¹⁰⁴Zr in the d5/2–s1/2–d3/2–g7/2 shell model with pairing and quadrupole forces, spin 6

¹⁰⁴Zr is modelled as 14 neutrons outside an inert ⁹⁰Zr core, in the finite basis of the orbits 1d5/2, 2s1/2, 1d3/2 and 0g7/2 at ε = 0, 1.2, 2 and 2.2 MeV. They interact only through pairing of time-reversed states, with G = 0.2 MeV (so that a J = 0 pair in one orbit gains (j + ½)G), and the force −0.02 MeV·(r₁r₂/b²)² P₂(cos θ₁₂) between distinct nucleons, for oscillator orbitals of length b. Bound E, the lowest of the 462 levels with spin I = 6.

Bounds are rounded outwards (lower ones down, upper ones up). Gaps come from the printed numbers, and each set of other percentages is rounded to sum to 100%, counting any unlisted rest.

Some diagonal elements of the interaction V, in MeV:
s1/2–s1/2, J = 0: −0.20
s1/2–d3/2, J = 1, 2: 0.11, 0.02
s1/2–g7/2, J = 3, 4: 0, 0
d3/2–d3/2, J = 0, 2: −0.52, 0.07
d3/2–g7/2, J = 2…5: −0.09, 0.04, 0.04, 0.05
g7/2–g7/2, J = 0, 2, 4, 6: −0.94, −0.07, 0.05, 0.05
Between J = 0 pairs in d5/2, s1/2, d3/2, g7/2, V ≈ [−0.74, −0.54, −0.53, −0.70; −0.54, −0.20, −0.44, −0.40; −0.53, −0.44, −0.52, −0.70; −0.70, −0.40, −0.70, −0.94].

Average over all determinants of (d5/2)⁶ (s1/2)² (d3/2)⁴ (g7/2)². Pair counts times means of the unrounded V are 15·(−0.0123) for d5/2–d5/2, 12·0.0560 for d5/2–s1/2, 24·0.0086 for d5/2–d3/2, 12·0.0017 for d5/2–g7/2, 1·(−0.2000) for s1/2–s1/2, 8·0.0560 for s1/2–d3/2, 6·(−0.0263) for d3/2–d3/2, 8·0.0231 for d3/2–g7/2 and 1·(−0.0080) for g7/2–g7/2, with a mean of 0 for the other 4 pairs. With Σε = 14.8, this centroid, taken without regard to spin, is 15.78.

H is the sum over 91 pairs of V + (ε₁ + ε₂)/13, whose lowest eigenvalues are at least −2.139 (J = 0), −0.165 (J = 2), −0.042 (J = 4), −0.040 (J = 0), −0.010 (J = 1), −0.004 (J = 2), 0.035 (J = 2), 0.067 (J = 1) and 0.091 (J = 3). So E ≥ 91·(−2.139) ≥ −194.65. By Yang's bound one pair state holds at most 14·8/(2·20) = 14/5 pairs, so filling the multiplets gives E ≥ (14/5)·(−2.139) + 14·(−0.165) + (126/5)·(−0.042) + (14/5)·(−0.040) + (42/5)·(−0.010) + 14·(−0.004) + 14·0.035 + (42/5)·0.067 + (7/5)·0.091 ≥ −8.43.

Minimizing ⟨H⟩ over two-body density matrices that obey necessary conditions gives a lower bound. Coupled to good angular momentum, the matrix has 94 entries, with ⟨I²⟩ = 42 (which fixes the spin only on average). D, Q and G require ⟨O†O⟩ ≥ 0 for O = aa, a†a† and a†a, and T1 and T2 require ⟨O†O + OO†⟩ ≥ 0 for a†a†a† and a†a†a, in blocks labelled by the rank of O. Where a row's optimum clearly violates a block not yet imposed, one is named.
conditions | blocks, largest size | E ≥ | gap | violated eigenvalue | time
D | 7, 8 | −106.33 | 7881% | G(1): −15 | 30 ms
DQ | 14, 8 | 0.42 | 904% | G(1): −1.7 | 40 ms
DG | 15, 13 | 12.11 | 140% | Q(2): −0.21 | 70 ms
DQG | 22, 13 | 12.68 | 103% | T2(3/2): −0.26 | 80 ms
+T1 | 31, 28 | 12.84 | 92% | T2(3/2): −0.17 | 0.2 s
+T2 | 41, 89 | 13.73 | 34% | – | 2 s
From above, diagonalization (1,255 states, 0.2 s) gives 14.25. So 13.73 ≤ E ≤ 14.25 MeV, with the lower bound from the +T2 row, whose own certificate isn't printed. Gaps to that upper bound are shares of 1.53 MeV, the trial state's gain below the centroid.

In the trial state, the DQG certificate's squares make up its gap of 1.57 MeV (G 71%, Q 29%). Of its 8 G blocks, these matter most. Listed, from unrounded values, are the lowest eigenvalue at the DQ optimum, the MeV lost if the block is dropped, its squares' value in the trial state, and the main transitions in its leading square.
block | eigenvalue | loss | value | transitions
(3) | −1.50 | 1.1 | 0.61 | 51% g7/2→d5/2, 17% g7/2→s1/2, 12% d5/2→d5/2
(1) | −1.68 | 0.39 | 0.06 | 56% g7/2→d5/2, 15% d5/2→d5/2, 12% d3/2→d5/2
(2) | −1.58 | 0.24 | 0.22 | 53% g7/2→d5/2, 14% g7/2→d3/2, 13% d3/2→g7/2
(4) | −0.62 | 0.040 | 0.09 | 55% d3/2→d5/2, 17% g7/2→s1/2, 16% g7/2→d5/2
(5) | −0.59 | 0.026 | 0.13 | 29% g7/2→d5/2, 21% g7/2→d3/2, 18% d3/2→g7/2

The orbits' occupations (uncertified), and the number of pairs in the fullest J = 0 state:
optimum | d5/2 | s1/2 | d3/2 | g7/2 | pairs
DQ | 4.43 | 1.16 | 2.50 | 5.90 | 9.26
DQG | 5.77 | 1.65 | 2.29 | 4.29 | 2.04
+T1 | 5.68 | 1.57 | 2.18 | 4.57 | 2.16
+T2 | 5.79 | 1.66 | 2.09 | 4.45 | 1.65
diagonalization | 5.87 | 1.72 | 2.19 | 4.22 | 1.52

The lowest level of each of these spins, with the same H, has these two lower bounds and upper bound:
I | DQG | +T2 | E ≤
0 | 11.95 | 12.36 | 12.39
2 | 12.05 | 12.51 | 13.92
4 | 12.28 | 12.97 | 14.23
6 | 12.68 | 13.73 | 14.25
8 | 13.31 | 14.83 | 15.49
10 | 14.38 | 16.32 | 16.47
Above the I = 0 level, I = 2 lies at 0.12 to 1.56, I = 4 lies at 0.58 to 1.87 and I = 6 lies at 1.34 to 1.89 MeV, and I = 8 and 10 lie above it too. A mixture of the I = 0 and 10 trial states has the same ⟨I²⟩ as I = 6 and an energy of at most 13.95, so no further positivity condition could lift that spin's bound above that energy.